An electron in a layer with image forces, an electric field, a magnetic field and a Neumann wall: Temple and Lehmann bounds

In effective atomic units, H = −½ d²/dz² + 0.25/z − 0.02z + 0.005z² acts in the 1D continuum region 0 < z < 6, with ψ = 0 at z = 0 and ∂ψ/∂z = 0 at z = 6. The 1/z term is the repulsion from an image charge. The electric force is 0.02, towards the right wall. A magnetic field B = 0.1 lies in the plane of the walls, and the momentum along them centres its parabola at z = 0. Enclose E, the second level.

Bounds, including intermediate ones, are rounded outwards (lower ones down, upper ones up). Gaps and percentages come from the printed numbers.

If E < ρ ≤ E₃, the third level, then (H − E)(H − ρ) ≥ 0. That gives Temple's E ≥ ⟨H⟩ − variance/(ρ − ⟨H⟩) whenever ⟨H⟩ < ρ. Since 0.25/z − 0.02z + 0.005z² ≥ 0.0619, and the third level without it is at least 0.8567, E₃ ≥ 0.9186. Rounding down, take ρ = 0.91.

Put z = 6x and write ψ = f(x). On 0 < x < 1,
  Hf = [−25x f″ + (75 − 216x² + 324x³)f]/(1800x).
The measure is dx, and f needs f(0) = 0 and f′(1) = 0. The first three basis functions are
  f₁ = 2x − x²,  Hf₁ = 1/9 − (1/24)x − (6/25)x² + (12/25)x³ − (9/50)x⁴
  f₂ = 3x² − 2x³,  Hf₂ = −1/12 + (7/24)x − (1/12)x² − (9/25)x³ + (39/50)x⁴ − (9/25)x⁵
  f₃ = 4x³ − 3x⁴,  Hf₃ = −(1/3)x + (2/3)x² − (1/8)x³ − (12/25)x⁴ + (27/25)x⁵ − (27/50)x⁶
i, j | ⟨fᵢ, fⱼ⟩ | ⟨fᵢ, Hfⱼ⟩ | ⟨Hfᵢ, Hfⱼ⟩
1, 1 | 8/15 | 9439/151200 | 1027493/113400000
1, 2 | 13/30 | 12017/252000 | 918179/226800000
2, 2 | 13/35 | 457/10080 | 482267/69300000
1, 3 | 38/105 | 197/5040 | 2290033/623700000
2, 3 | 9/28 | 749/18000 | 830173/118800000
3, 3 | 2/7 | 45959/1108800 | ≈0.00879787120

The 2×2 secular equation ε² − 0.585304ε + 0.0539164 ≈ 0 has roots 0.11453 and 0.47078 (rounded up), so E ≤ 0.47078. Lehmann's vector, which maximizes the Temple bound, is near
  f = 4f₁ − 5f₂ = 8x − 19x² + 10x³,
  Hf = 31/36 − (13/8)x − (163/300)x² + (93/25)x³ − (231/50)x⁴ + (9/5)x⁵,
with ⟨H⟩ = 33991/73440 ≈ 0.4628 and variance 0.10904. Subtracting 0.10904/0.4472 ≈ 0.244 gives E ≥ 0.218.
The 3×3 secular equation ε³ − 1.72370ε² + 0.687912ε − 0.0574933 ≈ 0 has roots 0.11398, 0.42624 and 1.1835 (rounded up), so E ≤ 0.42624. Lehmann's vector is near
  f = 3f₁ + 4f₂ − 9f₃ = 6x + 9x² − 44x³ + 27x⁴,
  Hf = (97/24)x − (529/75)x² + (9/8)x³ + (69/10)x⁴ − (279/25)x⁵ + (243/50)x⁶,
with ⟨H⟩ ≈ 0.42650 and variance 0.006396. Subtracting 0.006396/0.4835 ≈ 0.01323 gives E ≥ 0.4132.

More polynomials close the gap, which is given relative to Δ = E₃ − E ≈ 0.571:
functions | Ritz upper | Temple with Ritz's vector | Lehmann lower | gap/Δ | seconds
2 | 0.48 | 0.21 | 0.22 | 0.46 | 0.002
3 | 0.427 | 0.411 | 0.413 | 0.025 | 0.004
4 | 0.4225 | 0.4129 | 0.4191 | 0.0060 | 0.004
5 | 0.42180 | 0.42141 | 0.42160 | 3.5e-4 | 0.005
7 | 0.4217627 | 0.4217600 | 0.4217612 | 2.6e-6 | 0.01
9 | 0.4217625642 | 0.4217625564 | 0.4217625604 | 6.7e-9 | 0.02

The lower bound that each floor gives, with three functions (the last is min Hψ/ψ for a polynomial with two nodes):
floor | ρ | Lehmann
potential's minimum | 0.9186 | 0.4138
local energy | 0.992 | 0.4155
At ρ = 0.91, raising the lower bound from 0.413 to 0.4217625604 closes 63% of the 3-function gap.

Local-energy bounds on the same level as the outer wall moves:
outer wall's z | lower | upper
4.2 | 0.77908 | 0.77909
5.4 | 0.50101 | 0.50102
6 | 0.42176 | 0.42177
7.8 | 0.29873 | 0.29874